Two equal rooms joined by three doors

The hard box 0 < x < 14, 0 < y < 8 has a thin hard wall at x = 7, open for 0 < y < 1, 3 < y < 5 and 6 < y < 7. Bound the lowest levels of the continuum −∇².

Bounds, including those on the lowest level's shift, are rounded outwards (lower ones down, upper ones up). Gaps and the shift come from the printed numbers.

Without the wall, the first levels are 65π²/3136 = 0.2046 and 113π²/3136 = 0.355633. With the doors shut, the first is 113π²/3136 = 0.355633. At energy E, the mode sin qy with q = mπ/8 has κ = √(q² − E), and with unit value at the wall and zero at both ends, its slope drops there by D = 2κ coth 7κ.

Weinstein's method lowers the levels by relaxing ψ = 0 on the wall to the single condition ∫gψ dy = 0. Take g = 2 on (1, 1.25), 3 on (1.25, 2.75), 12 on (2.75, 3), 12 on (5, 5.25), 4 on (5.25, 5.75), 7 on (5.75, 6), 4 on (7, 7.25) and 1 on (7.25, 8), so that G = ∫g sin qy dy = [2 cos(q) + cos(5q/4) + 9 cos(11q/4) − 12 cos(3q) + 12 cos(5q) − 8 cos(21q/4) + 3 cos(23q/4) − 7 cos(6q) + 4 cos(7q) − 3 cos(29q/4) − cos(8q)]/q. At E = 0.326:

m | κ | D | G | G²/D ≤
1 | 0.41447i | −3.383 | 12.174 | −43.80
2 | 0.5393 | 1.080 | 0.207 | 0.04
3 | 1.0305 | 2.061 | 4.403 | 9.41
4 | 1.4634 | 2.927 | 0.837 | 0.24
5 | 1.8786 | 3.757 | −7.222 | 13.89
6 | 2.286 | 4.572 | −1.269 | 0.36
7 | 2.689 | 5.378 | 6.024 | 6.75
8 | 3.0893 | 6.179 | −3.556 | 2.05
9 | 3.488 | 6.976 | −0.546 | 0.05
10 | 3.8853 | 7.771 | −1.221 | 0.20

The later terms add at most 9.33, for a total of at most −1.48. A negative total means that the constraint removes the one level below E, so λ₁ ≥ 0.326. From above, let ψ solve −∇²ψ = Eψ in each room. Across the doors it is piecewise linear, with 0 at the ends and 1 at 0.5, 5 at 3.5, 6 at 4, 6 at 4.5 and 2 at 6.5. Its transform is F = [4 sin(q/2) − 2 sin(q) − 10 sin(3q) + 8 sin(7q/2) + 2 sin(4q) + 12 sin(9q/2) − 12 sin(5q) − 4 sin(6q) + 8 sin(13q/2) − 4 sin(7q)]/q². At E = 0.334:

m | κ | D | F | F²D ≤
1 | 0.424013i | −4.839 | 9.018 | −393.5
2 | 0.5318 | 1.065 | −0.912 | 0.9
3 | 1.0266 | 2.053 | −6.134 | 77.3
5 | 1.8765 | 3.753 | 6.148 | 141.9
6 | 2.284 | 4.568 | 0.340 | 0.6
7 | 2.6875 | 5.375 | −3.761 | 76.1
8 | 3.088 | 6.176 | 1.621 | 16.3
9 | 3.4867 | 6.973 | 1.214 | 10.3
10 | 3.884 | 7.768 | 0.274 | 0.6
11 | 4.281 | 8.562 | 0.444 | 1.7

The modes that the table skips have F = 0. The later terms add at most 50.8, for a total of at most −17. This has the sign of ∫|∇ψ|² − Eψ², so λ₁ ≤ 0.334. With several functions of each kind the sums become matrices, whose negative eigenvalues count the levels. The first row below starts afresh, with a constant g on each piece of wall and a single hat function in each door, and later rows subdivide these, most finely near the wall's tips. Levels that the first row already fixes to within 0.05% are left out.

functions g, ψ | λ₁ | λ₃ | λ₄ | λ₅ | λ₁'s gap/shift | time
3, 3 | 0.319 to 0.337 | 0.802 to 0.814 | 0.8129 to 0.8183 | 0.818 to 0.879 | 68% | 0.2 s
13, 10 | 0.3272 to 0.3309 | 0.8084 to 0.8111 | 0.8182 to 0.8183 | 0.842 to 0.856 | 14% | 0.2 s
24, 21 | 0.32849 to 0.32943 | 0.8093 to 0.8101 | 0.8182 to 0.8183 | 0.8470 to 0.8505 | 3.5% | 0.4 s
51, 48 | 0.328902 to 0.328984 | 0.8096 to 0.8098 | 0.8182 to 0.8183 | 0.8485 to 0.8489 | 0.31% | 0.8 s

The shift of λ₁ from the shut room is 0.02664 to 0.02674, and the table divides by the first. This shift is also the splitting from the lowest odd state, since that ignores the doors.